Lowest level of a polyomino of 17 squares with free, hard and attractive walls

· A B C D
E F G H I
J K L M ·
N O P Q ·

In the union of these 17 unit squares, a particle has the energy ∫|∇ψ|² + ∮αψ², so that ∂ψ/∂n + αψ = 0 on the boundary. Here α = −2 along the right of MQ; α = ∞ (hard, ψ = 0) along the left of A and the bottom of I; and α = 0 (free, or Neumann) on every other wall. Bound the lowest eigenvalue λ, in the continuum, and decide its sign. How does λ respond to a change of one wall?

Bounds are rounded outwards (lower ones down, upper ones up). Gaps come from the printed numbers.

Along a straight run of squares, the energy per unit probability is at least the lowest level of an interval with the same length and end coefficients.

direction | runs | length | α at the ends | level ≥
along x | ABCD | 4 | 0, ∞ | 0.154
along x | EFGHI | 5 | 0, 0 | 0
along x | JKLM, NOPQ | 4 | −2, 0 | −4.001
along y | AFKO, BGLP, CHMQ | 4 | 0, 0 | 0
along y | DI | 2 | 0, ∞ | 0.616
along y | EJN | 3 | 0, 0 | 0

No square's two runs are cheaper than J's, so slicing gives λ ≥ −4.001.

From above, try a piecewise bilinear ψ with these corner values:

 ·  0  0  0  0  0
 0  0  0  0  0  0
 0  0  0  1  0  0
 0  0  0  2 14  ·
 0  0  0  2 20  ·

Summed over A to Q, ∫|∇ψ|² = (0 + 0 + 0 + 0 + 0 + 0 + 4 + 4 + 0 + 0 + 0 + 16 + 688 + 0 + 0 + 24 + 1440)/6 = 1088/3 and ∫ψ² = (0 + 0 + 0 + 0 + 0 + 0 + 4 + 4 + 0 + 0 + 0 + 28 + 952 + 0 + 0 + 48 + 3960)/36 = 1249/9. The integral of ψ² is 1072/3 where α = −2. So λ ≤ −3168/1249 ≤ −2.536.

Hersch's method gives each shared edge its own number p, and adds p∫ψ² over that edge to the energy on one side and −p∫ψ² on the other, which changes nothing in total. Each square then separates into intervals with these Robin coefficients at their ends (α at walls), and λ is at least the lowest square's level. The table gives each interval's two coefficients and its ground state, with rounded constants and coordinates measured within the square, and adds up the exact levels, each rounded down.

square | x ends: ground state | y ends: ground state | level ≥
A | (∞, −1.7): sinh(1.55x) | (−0.8, 0): cosh(1.03(1−y)) | −2.418 − 1.066 = −3.484
B | (1.7, 0.1): sin(1.09x + 0.57) | (−2.1, 0): cosh(2.16(1−y)) | 1.191 − 4.653 = −3.462
C | (−0.1, −0.2): cosh(0.557x − 0.18) | (−1.7, 0): cosh(1.80(1−y)) | −0.311 − 3.227 = −3.538
D | (0.2, 0): cos(0.433(1−x)) | (−1.8, 0): cosh(1.88(1−y)) | 0.187 − 3.554 = −3.367
E | (0, −1.6): cosh(1.71x) | (−0.5, 0): cosh(0.772(1−y)) | −2.920 − 0.596 = −3.516
F | (1.6, −1.7): cosh(1.70x + 1.7) | (−0.7, 0.8): sinh(0.668(1−y) + 1.2) | −2.903 − 0.446 = −3.349
G | (1.7, −1.9): cosh(1.90x + 1.4) | (−0.6, 2.1): sin(0.399(1−y) + 0.19) | −3.629 + 0.159 = −3.470
H | (1.9, 2.9): sin(1.82(1−x) + 0.56) | (−2.6, 1.7): cosh(2.61(1−y) + 0.78) | 3.305 − 6.792 = −3.487
I | (−2.9, 0): cosh(2.92(1−x)) | (∞, 1.8): sin(2.25y) | −8.510 + 5.046 = −3.464
J | (0, −1.8): cosh(1.88x) | (−0.3, 0.5): sin(0.216(1−y) + 0.41) | −3.554 + 0.046 = −3.508
K | (1.8, −1.9): cosh(1.90x + 1.8) | (−0.3, 0.7): sin(0.409(1−y) + 0.53) | −3.619 + 0.167 = −3.452
L | (1.9, −1.8): sinh(1.80x + 1.8) | (−0.5, 0.6): sinh(0.440(1−y) + 0.94) | −3.231 − 0.194 = −3.425
M | (1.8, −2): cosh(2.00x + 1.5) | (−0.5, 2.6): sin(0.681(1−y) + 0.26) | −4.016 + 0.464 = −3.552
N | (0, −1.8): cosh(1.88x) | (0, 0.3): cos(0.522y) | −3.554 + 0.272 = −3.282
O | (1.8, −1.9): cosh(1.90x + 1.8) | (0, 0.3): cos(0.522y) | −3.619 + 0.272 = −3.347
P | (1.9, −2): cosh(2.00x + 1.8) | (0, 0.5): cos(0.653y) | −4.008 + 0.426 = −3.582
Q | (2, −2): exp(2x) | (0, 0.5): cos(0.653y) | −4.000 + 0.426 = −3.574

Hence λ ≥ −3.582, set by P. Subdividing tightens this. Each row below uses the optimal p on its grid for the lower bound, and Rayleigh–Ritz with piecewise biquadratic functions for the upper one. The best trial state's kinetic energy is 4.42. Graded parts grow as 1:3:5:… from both ends.

parts per side | numbers p | functions | lower | upper | gap/kinetic energy | time
1 | 25 | 81 | −3.566 | −3.378 | 4.3% | 10 ms
2 equal | 118 | 299 | −3.543 | −3.454 | 2.0% | 30 ms
4 graded | 508 | 1143 | −3.515 | −3.475 | 0.90% | 80 ms
8 graded | 2104 | 4463 | −3.501 | −3.483 | 0.41% | 0.5 s
16 graded | 8560 | 17631 | −3.4936 | −3.4865 | 0.16% | 1.5 s

The attraction pulls λ below zero, which the bilinear trial state is the first to prove.

With a single wall changed, the same two methods give these enclosures of λ, for seven of the eight walls.

wall | α | lower | upper
right of MQ | −2 → 0 | 0.1574 | 0.1640
bottom of I | ∞ → 0 | −3.533 | −3.532
left of A | ∞ → 0 | −3.496 | −3.485
bottom of NOPQ | 0 → ∞ | −2.009 | −1.968
top of E | 0 → ∞ | −3.496 | −3.485
right of DI | 0 → ∞ | −3.496 | −3.485
left of EJN | 0 → ∞ | −3.496 | −3.485